Which types of cubic operator raise the lower bound

Example 1: trisilane, in the valence orbitals of 6-31G

Trisilane (H₈Si₃, SMILES [SiH3][SiH2][SiH3], with its heavy atoms numbered from the left). Its nuclei are fixed at these points, in Å:
Si1 1.964 0 −0.391
Si2 0 0 0.833
Si3 −1.964 0 −0.391
H4 2.054 −1.173 −1.265
H5 2.054 1.173 −1.265
H6 3.183 0 0.421
H7 0 −1.152 1.753
H8 0 1.152 1.753
H9 −2.054 1.173 −1.265
H10 −2.054 −1.173 −1.265
H11 −3.183 0 0.421
We keep 20 electrons in 20 localized RHF/6-31G valence orbitals, freeze 30 core electrons and leave out everything beyond the span of the intrinsic atomic orbitals (built on a minimal ANO-RCC basis). Filled in Hartree–Fock: 1 = σ(Si1–Si2), 2 = σ(Si1–H4), 3 = σ(Si1–H5), 4 = σ(Si1–H6), 5 = σ(Si2–Si3), 6 = σ(Si2–H7), 7 = σ(Si2–H8), 8 = σ(Si3–H9), 9 = σ(Si3–H10), 10 = σ(Si3–H11). Empty: 11 = σ*(Si1–Si2), 12 = σ*(Si1–H4), 13 = σ*(Si1–H5), 14 = σ*(Si1–H6), 15 = σ*(Si2–Si3), 16 = σ*(Si2–H7), 17 = σ*(Si2–H8), 18 = σ*(Si3–H9), 19 = σ*(Si3–H10), 20 = σ*(Si3–H11).

H is the Hamiltonian in these orbitals, defined by its integrals rounded to doubles, and E₀ is its lowest singlet energy, in this finite basis and not the continuum. Energies are in millihartree, measured from the Hartree–Fock energy, rounded to −871.25286 hartree. Hartree–Fock means the solution that our iterations reach, which need not be the lowest. Bounds are proved, rounding errors included, and other numbers are only computed. The bounds are rounded outwards, and the windows between them come from the printed numbers, as do percentages. A solve can stop short of its optimum, usually by under 0.1 millihartree, so two solves of the same program can differ slightly.

A lower bound L comes from a semidefinite program that writes H − L as a sum of squares, plus terms that vanish at this electron number and spin. The P, Q and G conditions supply the squares O†O in which O is a sum of terms a_p a_q (P), of terms a†_p a†_q (Q), or of terms a†_p a_q and a constant (G). The T2′ condition supplies (C + u)†(C + u) + (C + v)(C + v)†, whose three-body parts cancel. Here C is a sum of cubic terms a†_p a_q a_r, and u and v are sums of single annihilators. We use the doublet part of T2′, in which C has spin ½ and is a sum of terms E_pq a_r, where E_pq = a†_p↑ a_q↑ + a†_p↓ a_q↓. The dual program minimizes the energy over one- and two-electron density matrices that give the vanishing terms a zero mean and no allowed square a negative one. No real state need have these relaxed density matrices. A square's mean is a quadratic form in its coefficients, so each condition says that this form's matrix has no negative eigenvalue. To write it, we normal-order the terms with respect to Hartree–Fock, and count distinct products of spin-orbital operators as orthonormal.

An upper bound comes from a trial state, for which we try two or more choices of orbitals and starting point, suggested by a rough solve with T2′, and keep the most promising. Apart from the bound, we compute the state's second-order perturbation correction, from a random sample of its terms if there are too many to sum.

A selected-CI trial state of about 500,000 determinants in localized orbitals gives E₀ ≤ −152.0, and second-order perturbation theory would lower its energy by 0.32. P, Q and G give E₀ ≥ −220.7, so the window between the bounds is 68.7 wide.

The whole T2′ matrix has rows for 20³ = 8000 index triples pqr. It gives E₀ ≥ −153.5, a window of 1.5. We now build it up by type, with u and v ranging over all orbitals. We sort the orbitals into classes: b = 2–4, 6–10 (filled bonds to H); B = 12–14, 16–20 (empty antibonds to H); f = 1, 5 (other filled); e = 11, 15 (other empty). A pattern such as e†be stands for the terms a†_p a_q a_r with p in e, one of q and r in b and the other in e, and ∗ is any orbital. Each round tries adding each of several patterns, and keeps the one that gains most. We stop after 11 rounds, or sooner if we have 94% of the whole matrix's gain or fewer than three candidates.

Before trying a change, we find the lowest and the fifth-lowest eigenvalue of the enlarged T2′ matrix at the present relaxed density matrices, in thousandths. A negative eigenvalue is a violation, and any above −0.05 is shown as 0.

We consider the patterns with at most one ∗. A round's candidates are those that hold under 45% of all triples and would add something, counting as one any that would add the same triples. If that makes 20 or more, we cut them down to those that would add at least 10% to our triples, or at least 2% of all triples. If there are more than twelve candidates, we make a quick estimate of the lowest eigenvalue with each, and try the seven with the lowest estimates, and four others at random.

Round 1. We try 11 of the 66 candidates.
pattern | new triples | lowest eigenvalue | fifth
b†b∗ | 2048 | −8.5 | −7.4
b†B∗ | 2048 | −12.6 | −10.3
B†bb | 512 | −8.1 | −0.4
B†bf | 256 | 0 | 0
B†b∗ | 2048 | −14.2 | −11.1
B†B∗ | 2048 | −8.1 | −7.2
e†bB | 256 | −2.6 | −1.8
e†Be | 64 | −0.3 | 0
∗†bb | 1280 | −11.7 | −5.3
∗†BB | 1280 | −8.7 | −7.3
∗†ff | 80 | 0 | 0
Gains (here and below, from the unrounded bounds), largest first: B†b∗ 14.1, b†B∗ 11.7, ∗†bb 6.9, b†b∗ 6.7, B†B∗ 6.3, ∗†BB 4.4, B†bb 3.1, e†bB 0.24, B†bf 0.00, e†Be 0.00, ∗†ff 0.00.
We add B†b∗, which makes 2048 triples and gives E₀ ≥ −206.6, a window of 54.6.

Round 2, with B†b∗. We try 11 of the 31 candidates.
pattern | new triples | lowest eigenvalue | fifth
b†b∗ | 2048 | −12.2 | −10.8
b†B∗ | 2048 | −15.1 | −12.2
b†e∗ | 608 | −10.4 | −7.4
B†Bf | 256 | −7.1 | −4.1
B†B∗ | 1024 | −13.9 | −10.6
B†e∗ | 352 | −11.9 | −4.7
f†b∗ | 512 | −7.2 | −4.4
e†b∗ | 512 | −12.2 | −5.4
∗†be | 384 | −8.9 | −5.7
∗†Be | 640 | −12.0 | −8.5
∗†fe | 160 | −13.4 | −4.8
Gains, largest first: b†B∗ 17.2, b†b∗ 16.7, e†b∗ 15.3, ∗†Be 12.5, B†B∗ 12.3, b†e∗ 10.0, ∗†fe 8.0, f†b∗ 7.7, ∗†be 5.7, B†e∗ 4.9, B†Bf 3.4.
We add b†B∗, which makes 4096 triples and gives E₀ ≥ −189.3, a window of 37.3.

Round 3, with B†b∗ and b†B∗. We try 11 of the 26 candidates.
pattern | new triples | lowest eigenvalue | fifth
b†bb | 512 | −1.8 | −1.4
b†bf | 256 | −8.7 | −2.6
b†b∗ | 1024 | −9.8 | −5.3
b†f∗ | 352 | −9.0 | −3.7
B†BB | 512 | −1.9 | −1.3
B†B∗ | 1024 | −9.7 | −4.9
B†f∗ | 352 | −8.7 | −3.9
B†e∗ | 352 | −8.9 | −4.1
f†b∗ | 512 | −6.2 | −4.2
∗†bf | 384 | −9.0 | −4.8
∗†Be | 384 | −8.9 | −5.4
Gains, largest first: ∗†bf 9.0, ∗†Be 8.5, B†B∗ 8.3, b†b∗ 7.5, B†f∗ 7.3, f†b∗ 7.1, b†f∗ 6.7, B†e∗ 6.7, b†bf 3.3, b†bb 2.1, B†BB 2.0.
We add ∗†bf, which makes 4480 triples and gives E₀ ≥ −180.4, a window of 28.4.

Round 4, with B†b∗, b†B∗ and ∗†bf. We try 11 of the 23 candidates.
pattern | new triples | lowest eigenvalue | fifth
B†Bf | 256 | −3.4 | −1.1
B†Be | 256 | −5.6 | −1.5
B†B∗ | 1024 | −7.2 | −3.5
B†f∗ | 352 | −6.1 | −4.0
B†e∗ | 352 | −6.0 | −3.7
f†B∗ | 512 | −5.8 | −2.7
e†bB | 256 | −4.5 | −2.9
e†b∗ | 448 | −4.6 | −3.8
e†B∗ | 512 | −5.5 | −4.2
∗†Be | 384 | −6.1 | −3.2
∗†fe | 160 | −7.0 | −4.5
Gains, largest first: B†f∗ 7.2, f†B∗ 6.8, B†B∗ 6.3, e†B∗ 5.7, B†e∗ 5.6, ∗†Be 5.4, ∗†fe 5.4, e†b∗ 5.3, e†bB 2.6, B†Be 2.4, B†Bf 1.8.
We add B†f∗, which makes 4832 triples and gives E₀ ≥ −173.1, a window of 21.1.

Round 5, with B†b∗, b†B∗, ∗†bf and B†f∗. We try 11 of the 19 candidates.
pattern | new triples | lowest eigenvalue | fifth
b†b∗ | 768 | −3.4 | −1.8
B†Be | 256 | −3.9 | −1.0
B†B∗ | 768 | −4.4 | −1.5
B†e∗ | 288 | −4.1 | −1.6
f†B∗ | 512 | −3.0 | −1.2
e†b∗ | 448 | −3.9 | −2.1
e†B∗ | 512 | −3.7 | −2.1
∗†bb | 768 | −3.7 | −1.6
∗†bB | 512 | −1.9 | −1.3
∗†BB | 768 | −1.9 | −1.2
∗†Be | 384 | −4.6 | −1.9
Gains, largest first: ∗†bb 4.8, e†b∗ 4.7, ∗†Be 4.3, f†B∗ 4.1, e†B∗ 3.9, B†B∗ 3.2, b†b∗ 3.1, ∗†BB 2.4, ∗†bB 2.3, B†e∗ 2.2, B†Be 1.7.
We add ∗†bb, which makes 5600 triples and gives E₀ ≥ −168.3, a window of 16.3.

Round 6, with B†b∗, b†B∗, ∗†bf, B†f∗ and ∗†bb. We try 11 of the 16 candidates.
pattern | new triples | lowest eigenvalue | fifth
b†be | 256 | −2.0 | −0.6
B†Be | 256 | −3.4 | −0.6
B†B∗ | 768 | −3.7 | −0.9
B†e∗ | 288 | −3.6 | −1.1
f†b∗ | 320 | −1.3 | −0.6
f†B∗ | 512 | −3.3 | −1.3
e†bB | 256 | −1.7 | −1.2
e†b∗ | 320 | −3.5 | −2.0
e†B∗ | 512 | −3.8 | −1.7
∗†BB | 768 | −1.3 | −0.6
∗†Be | 384 | −4.4 | −1.8
Gains, largest first: ∗†Be 3.9, f†B∗ 3.9, e†B∗ 3.8, e†b∗ 2.5, B†B∗ 2.1, B†e∗ 1.8, B†Be 1.5, e†bB 1.5, ∗†BB 1.4, f†b∗ 1.1, b†be 0.79.
We add ∗†Be, which makes 5984 triples and gives E₀ ≥ −164.4, a window of 12.4.

Round 7, with B†b∗, b†B∗, ∗†bf, B†f∗, ∗†bb and ∗†Be.
pattern | new triples | lowest eigenvalue | fifth
b†be | 256 | −1.0 | −0.4
b†e∗ | 352 | −1.7 | −1.1
B†BB | 512 | −0.9 | −0.4
f†bB | 256 | −1.1 | −0.4
f†b∗ | 320 | −1.2 | −0.7
f†B∗ | 448 | −1.6 | −1.2
e†bB | 256 | −0.9 | −0.5
e†b∗ | 320 | −2.8 | −1.2
e†B∗ | 448 | −1.7 | −0.6
∗†bB | 512 | −1.5 | −0.7
∗†be | 384 | −2.6 | −1.1
∗†BB | 768 | −1.2 | −0.6
Gains, largest first: b†e∗ 2.5, f†B∗ 1.9, ∗†be 1.9, ∗†BB 1.8, e†b∗ 1.6, e†B∗ 1.3, ∗†bB 1.2, b†be 1.0, f†b∗ 0.77, e†bB 0.69, B†BB 0.64, f†bB 0.50.
We add b†e∗, which makes 6336 triples and gives E₀ ≥ −161.9, a window of 9.9.

Round 8, with B†b∗, b†B∗, ∗†bf, B†f∗, ∗†bb, ∗†Be and b†e∗.
pattern | new triples | lowest eigenvalue | fifth
B†BB | 512 | −0.6 | −0.3
f†bB | 256 | −0.9 | −0.2
f†b∗ | 320 | −1.0 | −0.4
f†B∗ | 448 | −1.4 | −0.8
e†bB | 256 | −1.2 | −0.3
e†b∗ | 320 | −1.7 | −0.9
e†B∗ | 448 | −1.9 | −0.4
∗†bB | 512 | −1.4 | −0.5
∗†BB | 768 | −1.0 | −0.5
Gains, largest first: f†B∗ 1.7, ∗†BB 1.6, e†b∗ 1.1, e†B∗ 1.1, ∗†bB 0.75, f†b∗ 0.59, B†BB 0.48, e†bB 0.42, f†bB 0.30.
We add f†B∗, which makes 6784 triples and gives E₀ ≥ −160.2, a window of 8.2.

Round 9, with B†b∗, b†B∗, ∗†bf, B†f∗, ∗†bb, ∗†Be, b†e∗ and f†B∗.
pattern | new triples | lowest eigenvalue | fifth
B†BB | 512 | −0.5 | −0.3
e†bB | 256 | −1.0 | −0.2
e†b∗ | 320 | −1.1 | −0.4
e†B∗ | 448 | −1.6 | −0.4
∗†BB | 640 | −0.9 | −0.4
Gains, largest first: ∗†BB 0.99, e†B∗ 0.99, e†b∗ 0.86, B†BB 0.70, e†bB 0.35.
We add ∗†BB, which makes 7424 triples and gives E₀ ≥ −159.2, a window of 7.2.

Round 10, with B†b∗, b†B∗, ∗†bf, B†f∗, ∗†bb, ∗†Be, b†e∗, f†B∗ and ∗†BB.
pattern | new triples | lowest eigenvalue | fifth
e†bB | 256 | −1.1 | −0.2
e†b∗ | 320 | −1.2 | −0.3
e†B∗ | 320 | −1.2 | −0.3
Gains, largest first: e†B∗ 0.67, e†b∗ 0.56, e†bB 0.31.
We add e†B∗, which makes 7744 triples and gives E₀ ≥ −158.5, a window of 6.5.

Round 11, with B†b∗, b†B∗, ∗†bf, B†f∗, ∗†bb, ∗†Be, b†e∗, f†B∗, ∗†BB and e†B∗. We try 11 of the 18 candidates.
pattern | new triples | lowest eigenvalue | fifth
b†ff | 32 | −0.1 | −0.1
B†ee | 32 | −0.2 | 0
f†be | 64 | −0.4 | −0.1
f†e∗ | 88 | −3.3 | −2.0
e†ff | 8 | −3.3 | −0.3
e†fe | 16 | −3.2 | −1.6
e†f∗ | 24 | −3.4 | −1.9
e†e∗ | 88 | −3.5 | −2.1
∗†ff | 48 | −3.4 | −0.8
∗†fe | 32 | −3.5 | −1.9
∗†ee | 48 | −3.1 | −0.9
Gains, largest first: f†e∗ 3.9, e†f∗ 3.7, ∗†ff 3.4, ∗†ee 3.4, e†ff 2.8, ∗†fe 2.6, e†e∗ 2.5, e†fe 1.9, f†be 0.31, B†ee 0.14, b†ff 0.10.
We add f†e∗, which makes 7832 triples and gives E₀ ≥ −154.6, a window of 2.6.

So 98% of the triples gain 66.1 of the possible 67.2, or 98%.

Example 2: the molecule CH₆O₂Si (SMILES OCO[SiH3]) with its O1–C bond stretched to 1.95 Å, in the valence orbitals of 6-31G

The definitions and methods carry over from above, with every symbol now referring to this example.

The molecule CH₆O₂Si (SMILES OCO[SiH3], with its heavy atoms numbered from the left), with its O1–C bond stretched from 1.39 to 1.95 Å. Its nuclei are fixed at these points, in Å:
O1 0.037 −1.149 −1.849
C −0.208 0.656 −1.154
O3 0.29 0.814 0.125
Si −0.068 −0.088 1.437
H5 0.977 −1.368 −1.821
H6 −1.289 0.839 −1.174
H7 0.298 1.404 −1.787
H8 −1.498 −0.018 1.741
H9 0.781 0.604 2.393
H10 0.309 −1.49 1.245
We keep 26 electrons in 22 localized RHF/6-31G valence orbitals, freeze 16 core electrons and leave out everything beyond the span of the intrinsic atomic orbitals (built on a minimal ANO-RCC basis). Filled in Hartree–Fock: 1 = sp(O1), 2 = p(O1), 3 = σ(O1–C), 4 = σ(O1–H5), 5 = σ(C–O3), 6 = σ(C–H6), 7 = σ(C–H7), 8 = sp(O3), 9 = p(O3), 10 = σ(O3–Si), 11 = σ(Si–H8), 12 = σ(Si–H9), 13 = σ(Si–H10). Empty: 14 = σ*(O1–C), 15 = σ*(O1–H5), 16 = σ*(C–O3), 17 = σ*(C–H6), 18 = σ*(C–H7), 19 = σ*(O3–Si), 20 = σ*(Si–H8), 21 = σ*(Si–H9), 22 = σ*(Si–H10).

Energies are in millihartree, measured from the Hartree–Fock energy, rounded to −479.78605 hartree.

A selected-CI trial state of about 1 million determinants in localized orbitals gives E₀ ≤ −216.9, and second-order perturbation theory would lower its energy by 0.51. P, Q and G give E₀ ≥ −286.0, so the window between the bounds is 69.1 wide.

The whole T2′ matrix has rows for 22³ = 10648 index triples pqr. It gives E₀ ≥ −219.5, a window of 2.6. We now build it up by type, with u and v ranging over all orbitals. We sort the orbitals into classes: b = 4, 6, 7, 11–13 (filled bonds to H); B = 15, 17, 18, 20–22 (empty antibonds to H); f = 1–3, 5, 8–10 (other filled); e = 14, 16, 19 (other empty).

We consider the patterns with at most one ∗.

Round 1. We try 11 of the 66 candidates.
pattern | new triples | lowest eigenvalue | fifth
b†B∗ | 1368 | −10.1 | −4.8
B†b∗ | 1368 | −10.4 | −5.0
B†B∗ | 1368 | −6.4 | −5.2
f†B∗ | 1596 | −4.7 | −3.3
e†B∗ | 684 | −6.9 | −2.7
e†f∗ | 777 | −3.3 | −2.6
e†e∗ | 369 | −3.1 | −1.8
∗†bb | 792 | −9.0 | −2.2
∗†bB | 1584 | −6.4 | −5.5
∗†BB | 792 | −7.3 | −2.6
∗†ff | 1078 | −3.2 | 0
Gains (here and below, from the unrounded bounds), largest first: ∗†bB 5.6, b†B∗ 5.1, B†b∗ 4.5, B†B∗ 3.3, ∗†BB 2.3, ∗†bb 1.9, f†B∗ 1.1, e†B∗ 0.67, e†f∗ 0.55, ∗†ff 0.26, e†e∗ 0.18.
We add ∗†bB, which makes 1584 triples and gives E₀ ≥ −280.4, a window of 63.5.

Round 2, with ∗†bB. We try 11 of the 51 candidates.
pattern | new triples | lowest eigenvalue | fifth
b†b∗ | 936 | −3.4 | −2.3
b†BB | 216 | −15.4 | −8.4
b†B∗ | 936 | −17.2 | −9.4
b†e∗ | 738 | −9.5 | −4.0
B†bb | 216 | −16.1 | −9.1
B†b∗ | 936 | −18.6 | −9.7
f†b∗ | 1092 | −4.1 | −3.2
f†f∗ | 1813 | −7.7 | −4.6
f†e∗ | 861 | −7.4 | −4.8
∗†bb | 792 | −16.7 | −10.2
∗†BB | 792 | −16.9 | −9.3
Gains, largest first: f†e∗ 11.3, f†f∗ 9.0, ∗†bb 8.1, ∗†BB 7.6, B†b∗ 7.4, b†B∗ 6.8, b†e∗ 6.3, f†b∗ 4.8, B†bb 4.1, b†BB 3.8, b†b∗ 2.4.
We add f†e∗, which makes 2445 triples and gives E₀ ≥ −269.1, a window of 52.2.

Round 3, with ∗†bB and f†e∗. We try 11 of the 46 candidates.
pattern | new triples | lowest eigenvalue | fifth
b†be | 216 | −2.2 | −0.9
b†BB | 216 | −14.7 | −8.6
b†B∗ | 936 | −16.6 | −9.7
b†f∗ | 1554 | −6.4 | −3.2
b†e∗ | 738 | −10.5 | −5.4
B†bb | 216 | −15.8 | −9.6
B†b∗ | 936 | −17.6 | −10.0
B†ff | 294 | −2.7 | −1.1
f†Bf | 588 | −3.6 | −2.3
∗†bb | 792 | −16.2 | −10.5
∗†BB | 792 | −16.1 | −9.2
Gains, largest first: b†B∗ 12.9, B†b∗ 12.2, ∗†BB 12.2, b†e∗ 11.9, ∗†bb 11.9, b†f∗ 6.9, B†bb 5.7, b†BB 5.5, f†Bf 4.2, B†ff 1.9, b†be 1.6.
We add b†B∗, which makes 3381 triples and gives E₀ ≥ −256.2, a window of 39.3.

Round 4, with ∗†bB, f†e∗ and b†B∗. We try 11 of the 42 candidates.
pattern | new triples | lowest eigenvalue | fifth
b†fe | 252 | −1.6 | −0.8
B†Bf | 504 | −5.2 | −1.9
f†bb | 252 | −3.0 | −0.7
f†bf | 588 | −7.2 | −2.9
f†b∗ | 840 | −7.4 | −3.4
f†f∗ | 1519 | −7.4 | −3.7
e†b∗ | 468 | −6.7 | −3.5
e†e∗ | 369 | −6.9 | −4.7
∗†bf | 1848 | −7.6 | −3.9
∗†be | 540 | −6.8 | −3.7
∗†BB | 576 | −5.8 | −2.2
Gains, largest first: e†e∗ 7.9, f†f∗ 7.9, ∗†bf 7.8, ∗†BB 7.7, e†b∗ 5.9, f†b∗ 5.3, ∗†be 5.2, f†bf 3.9, B†Bf 3.3, f†bb 1.4, b†fe 1.1.
We add e†e∗, which makes 3750 triples and gives E₀ ≥ −248.3, a window of 31.4.

Round 5, with ∗†bB, f†e∗, b†B∗ and e†e∗. We try 11 of the 40 candidates.
pattern | new triples | lowest eigenvalue | fifth
b†e∗ | 522 | −4.4 | −1.3
B†Bf | 504 | −3.6 | −1.3
B†B∗ | 936 | −4.2 | −2.2
f†b∗ | 840 | −4.5 | −2.6
f†BB | 252 | −4.0 | −1.2
f†B∗ | 840 | −4.5 | −2.3
f†ff | 343 | −3.6 | −0.8
f†f∗ | 1519 | −4.9 | −2.8
∗†bf | 1848 | −4.7 | −2.8
∗†BB | 576 | −4.6 | −2.0
∗†ff | 1078 | −4.6 | −2.5
Gains, largest first: ∗†BB 7.7, ∗†ff 7.4, f†B∗ 7.3, f†f∗ 6.7, ∗†bf 6.5, b†e∗ 6.3, B†B∗ 5.8, f†b∗ 4.5, f†BB 4.3, B†Bf 2.7, f†ff 1.8.
We add ∗†BB, which makes 4326 triples and gives E₀ ≥ −240.6, a window of 23.7.

Round 6, with ∗†bB, f†e∗, b†B∗, e†e∗ and ∗†BB. We try 11 of the 35 candidates.
pattern | new triples | lowest eigenvalue | fifth
b†e∗ | 522 | −4.3 | −0.8
B†B∗ | 720 | −3.7 | −1.0
B†ff | 294 | −0.3 | −0.1
B†f∗ | 1554 | −3.6 | −1.0
f†bb | 252 | −1.8 | −0.2
f†b∗ | 840 | −3.2 | −2.2
f†ff | 343 | −3.2 | −0.7
f†f∗ | 1519 | −4.5 | −3.0
∗†bf | 1848 | −3.4 | −2.5
∗†Bf | 1344 | −3.9 | −2.6
∗†ff | 1078 | −4.2 | −1.8
Gains, largest first: b†e∗ 6.3, ∗†ff 5.7, f†f∗ 5.0, ∗†bf 4.9, ∗†Bf 4.3, B†f∗ 3.3, f†b∗ 2.8, B†B∗ 1.9, f†ff 1.6, f†bb 0.63, B†ff 0.41.
We add b†e∗, which makes 4848 triples and gives E₀ ≥ −234.3, a window of 17.4.

Round 7, with ∗†bB, f†e∗, b†B∗, e†e∗, ∗†BB and b†e∗. We try 11 of the 30 candidates.
pattern | new triples | lowest eigenvalue | fifth
b†b∗ | 720 | −1.3 | −0.7
B†be | 216 | −0.2 | −0.1
B†Bf | 504 | −3.1 | −0.8
B†B∗ | 720 | −4.0 | −1.3
B†f∗ | 1554 | −3.5 | −1.0
B†e∗ | 738 | −1.7 | −1.0
f†ff | 343 | −3.5 | −0.7
f†f∗ | 1519 | −4.5 | −2.6
∗†bf | 1848 | −3.2 | −2.2
∗†Bf | 1344 | −4.0 | −2.5
∗†ff | 1078 | −4.1 | −1.8
Gains, largest first: ∗†Bf 4.2, f†f∗ 4.1, ∗†ff 3.5, ∗†bf 3.3, B†f∗ 3.2, B†e∗ 3.0, B†B∗ 2.9, B†Bf 1.4, f†ff 1.4, b†b∗ 1.3, B†be 0.22.
We add ∗†Bf, which makes 6192 triples and gives E₀ ≥ −230.1, a window of 13.2.

Round 8, with ∗†bB, f†e∗, b†B∗, e†e∗, ∗†BB, b†e∗ and ∗†Bf. We try 11 of the 25 candidates.
pattern | new triples | lowest eigenvalue | fifth
b†bf | 504 | −3.2 | −0.4
b†b∗ | 720 | −3.3 | −0.5
b†f∗ | 798 | −3.4 | −0.5
B†Be | 216 | −0.9 | −0.4
B†fe | 252 | −0.1 | 0
f†ff | 343 | −2.9 | −0.5
f†f∗ | 931 | −3.4 | −0.9
e†bf | 252 | −0.2 | −0.1
e†b∗ | 360 | −0.5 | −0.2
∗†bf | 1848 | −3.8 | −1.0
∗†ff | 1078 | −3.3 | −0.9
Gains, largest first: ∗†bf 3.3, ∗†ff 2.5, f†f∗ 1.8, b†b∗ 1.7, b†f∗ 1.5, b†bf 1.3, e†b∗ 1.2, B†Be 1.1, f†ff 0.97, e†bf 0.57, B†fe 0.17.
We add ∗†bf, which makes 8040 triples and gives E₀ ≥ −226.8, a window of 9.9.

Round 9, with ∗†bB, f†e∗, b†B∗, e†e∗, ∗†BB, b†e∗, ∗†Bf and ∗†bf. We try 11 of the 17 candidates.
pattern | new triples | lowest eigenvalue | fifth
b†bb | 216 | −0.4 | −0.2
B†bb | 216 | −0.9 | −0.5
B†b∗ | 432 | −1.0 | −0.5
B†ff | 294 | −0.3 | −0.1
B†f∗ | 546 | −0.3 | −0.1
B†e∗ | 738 | −1.0 | −0.3
f†ff | 343 | −2.0 | −0.3
e†bb | 108 | −0.4 | −0.1
e†ff | 147 | −1.1 | −0.2
∗†bb | 792 | −1.1 | −0.9
∗†ff | 1078 | −2.5 | −1.0
Gains, largest first: ∗†ff 3.0, ∗†bb 2.9, B†e∗ 2.0, B†b∗ 1.9, B†bb 1.7, f†ff 1.2, e†ff 0.98, B†f∗ 0.62, e†bb 0.55, B†ff 0.38, b†bb 0.31.
We add ∗†ff, which makes 9118 triples and gives E₀ ≥ −223.7, a window of 6.8.

Round 10, with ∗†bB, f†e∗, b†B∗, e†e∗, ∗†BB, b†e∗, ∗†Bf, ∗†bf and ∗†ff.
pattern | new triples | lowest eigenvalue | fifth
b†bb | 216 | −0.4 | −0.2
B†bb | 216 | −0.9 | −0.5
B†be | 216 | −0.1 | 0
B†b∗ | 432 | −0.9 | −0.6
B†Be | 216 | −0.6 | −0.2
B†fe | 252 | −0.2 | −0.1
B†ee | 54 | −0.5 | −0.1
B†e∗ | 738 | −0.8 | −0.3
f†bb | 252 | −0.1 | 0
e†bb | 108 | −0.5 | −0.1
∗†bb | 792 | −1.1 | −0.9
Gains, largest first: ∗†bb 3.3, B†b∗ 2.1, B†bb 1.9, B†e∗ 1.7, B†Be 0.88, e†bb 0.56, B†ee 0.41, b†bb 0.29, B†fe 0.29, B†be 0.18, f†bb 0.15.
We add ∗†bb, which makes 9910 triples and gives E₀ ≥ −220.5, a window of 3.6.

So 93% of the triples gain 65.5 of the possible 66.5, or 98%.